Handy–Bessis bounds for a superconducting island with Josephson energy −15 cos φ + 1.6 cos 2φ

A superconducting island has H = 4n² + V in units of its charging energy e²/2C, with V = −15 cos φ + 1.6 cos 2φ. The phase φ has period 2π, and n = −i d/dφ counts Cooper pairs, with no cut-off. V has a local minimum of −13.4 at φ = 0; a local maximum of 16.6 at φ = π. Bound the lowest level, E₀.

Bounds, including derived ones, are rounded outwards (lower ones down, upper ones up). Widths come from the printed numbers.

The lowest state has no node, so cₜ = ∫ψ cos tφ dφ are the moments of a positive measure. For a test function h, (H − E)h = R with
  R = −4h″ + (−15 cos φ + 1.6 cos 2φ − E)h.
At E = E₀, ∫Rψ dφ = 0. Taking h = cos tφ gives
  0.8cₜ₊₂ − 7.5cₜ₊₁ + [4t² − E]cₜ − 7.5cₜ₋₁ + 0.8cₜ₋₂ = 0
With c₀ = 1, in terms of E and c₁,
  c₂ = 0.625E + 9.375c₁
  c₃ = (600 + 375E + 5241c₁ + 80Ec₁)/64
  c₄ = (44488 + 21725E + 400E² + 301875c₁ + 12000Ec₁)/512
  c₅ = (1608600 + 621375E + 60000E² + 7902449c₁ + 1088880Ec₁ + 6400E²c₁)/4096
  c₆ = (−104253560 − 59290315E + 4190000E² + 32000E³ − 928066725c₁ + 44760000Ec₁ + 1440000E²c₁)/32768

Their Toeplitz matrix must be positive. Where that fails, some h has R > 0, which the integral above forbids at E₀. At E = −9.6,
  h = 3.2 + 3 cos φ + cos 2φ
  h″ = −3 cos φ − 4 cos 2φ
  R = 9.02 − 12.3 cos φ + 8.22 cos 2φ − 5.1 cos 3φ + 0.8 cos 4φ
R is positive, with minimum 0.64 at φ = 0. As h > 0 too, the local energy E + R/h exceeds E, and E₀ > −9.6 (Barta).
At E = −9.12,
  h = 1293 + 1605 cos φ + 410 cos 2φ + 40 cos 3φ − cos 4φ
  h″ = −1605 cos φ − 1640 cos 2φ − 360 cos 3φ + 16 cos 4φ
  R = 82.66 − 96.4 cos φ + 29.7 cos 2φ + 21.3 cos 3φ − 45.12 cos 4φ + 39.5 cos 5φ − 0.8 cos 6φ
R is positive, with minimum 3.1 at φ ≈ ±0.543. Also h > 0, so E₀ > −9.12.
At E = −8.3,
  h = −2 − 3.4 cos φ − cos 2φ
  h″ = 3.4 cos φ + 4 cos 2φ
  R = 8.1 − 7.04 cos φ − 2 cos 2φ + 4.78 cos 3φ − 0.8 cos 4φ
R is positive, with minimum 0.51 at φ ≈ ±0.833. Here h changes sign at φ ≈ ±1.96. Kept only where h < 0, so that hR < 0, the test function is a trial state of energy below E, so E₀ < −8.3.
At E = −9.097,
  h = −1258 − 1580 cos φ − 400 cos 2φ − 40 cos 3φ + cos 4φ
  h″ = 1580 cos φ + 1600 cos 2φ + 360 cos 3φ − 16 cos 4φ
  R = 85.974 − 119.26 cos φ + 99.2 cos 2φ − 75.38 cos 3φ + 53.097 cos 4φ − 39.5 cos 5φ + 0.8 cos 6φ
R is positive, with minimum 3.7 at φ ≈ ±1.15. Here h < 0, so the local energy E + R/h is below E, and E₀ < −9.097.
The table has the best bounds found as more moments are used, each with an exactly checked h. Diagonalization guides the search for E. The interval's width is relative to the first excitation energy, E₁ − E₀ ≈ 8.68.

moments up to | largest parity block | E₀ | width | seconds
harmonic 2 | 2 | [−13.5, 16.7] | 3.5 | 0.02
harmonic 4 | 3 | [−9.43, −8.5] | 0.11 | 0.03
harmonic 6 | 4 | [−9.118, −9.100] | 0.0021 | 0.03
harmonic 8 | 5 | [−9.108372, −9.108291] | 9.3×10⁻⁶ | 0.03
harmonic 10 | 6 | [−9.10833193, −9.10833182] | 1.3×10⁻⁸ | 0.04

E₀ is concave in the coefficient of cos 2φ in V, with slope ⟨cos 2φ⟩. The same method gives E₀ ≥ −9.2700505 at 1.2 and E₀ ≥ −8.9523346 at 2. The chords to E₀ ≤ −9.10833182 at 1.6 put ⟨cos 2φ⟩ in [0.389, 0.405], and diagonalization gives 0.397.

Let E* be the lowest level for V = −15 cos φ + 0.8 cos 2φ. With test functions h,
  R = −4h″ + (−15 cos φ + 0.8 cos 2φ − E)h
  0.4cₜ₊₂ − 7.5cₜ₊₁ + [4t² − E]cₜ − 7.5cₜ₋₁ + 0.4cₜ₋₂ = 0
  c₂ = 1.25E + 18.75c₁
  c₃ = (300 + 375E + 5449c₁ + 40Ec₁)/16
  c₄ = (22436 + 24925E + 200E² + 361875c₁ + 6000Ec₁)/64
At E = −9.441,
  h = 331.1 + 422 cos φ + 119 cos 2φ + 16 cos 3φ + cos 4φ
  h″ = −422 cos φ − 476 cos 2φ − 144 cos 3φ − 16 cos 4φ
  R = 8.5151 − 11.698 cos φ + 7.759 cos 2φ − 4.144 cos 3φ + 1.041 cos 4φ − 1.1 cos 5φ + 0.4 cos 6φ
R is positive, with minimum 0.77 at φ = 0. Also h > 0, so E* > −9.441.
At E = −9.434,
  h = −328 − 420 cos φ − 118 cos 2φ − 16 cos 3φ − cos 4φ
  h″ = 420 cos φ + 472 cos 2φ + 144 cos 3φ + 16 cos 4φ
  R = 8.448 − 11.68 cos φ + 5.988 cos 2φ − 2.444 cos 3φ − 0.634 cos 4φ + 1.1 cos 5φ − 0.4 cos 6φ
R is positive, with minimum 0.38 at φ = 0. Here h < 0, so the local energy E + R/h is below E, and E* < −9.434.
Moments up to harmonic 10 put E* in [−9.43724271, −9.43724264], and E* − E₀ in [−0.32891089, −0.32891071].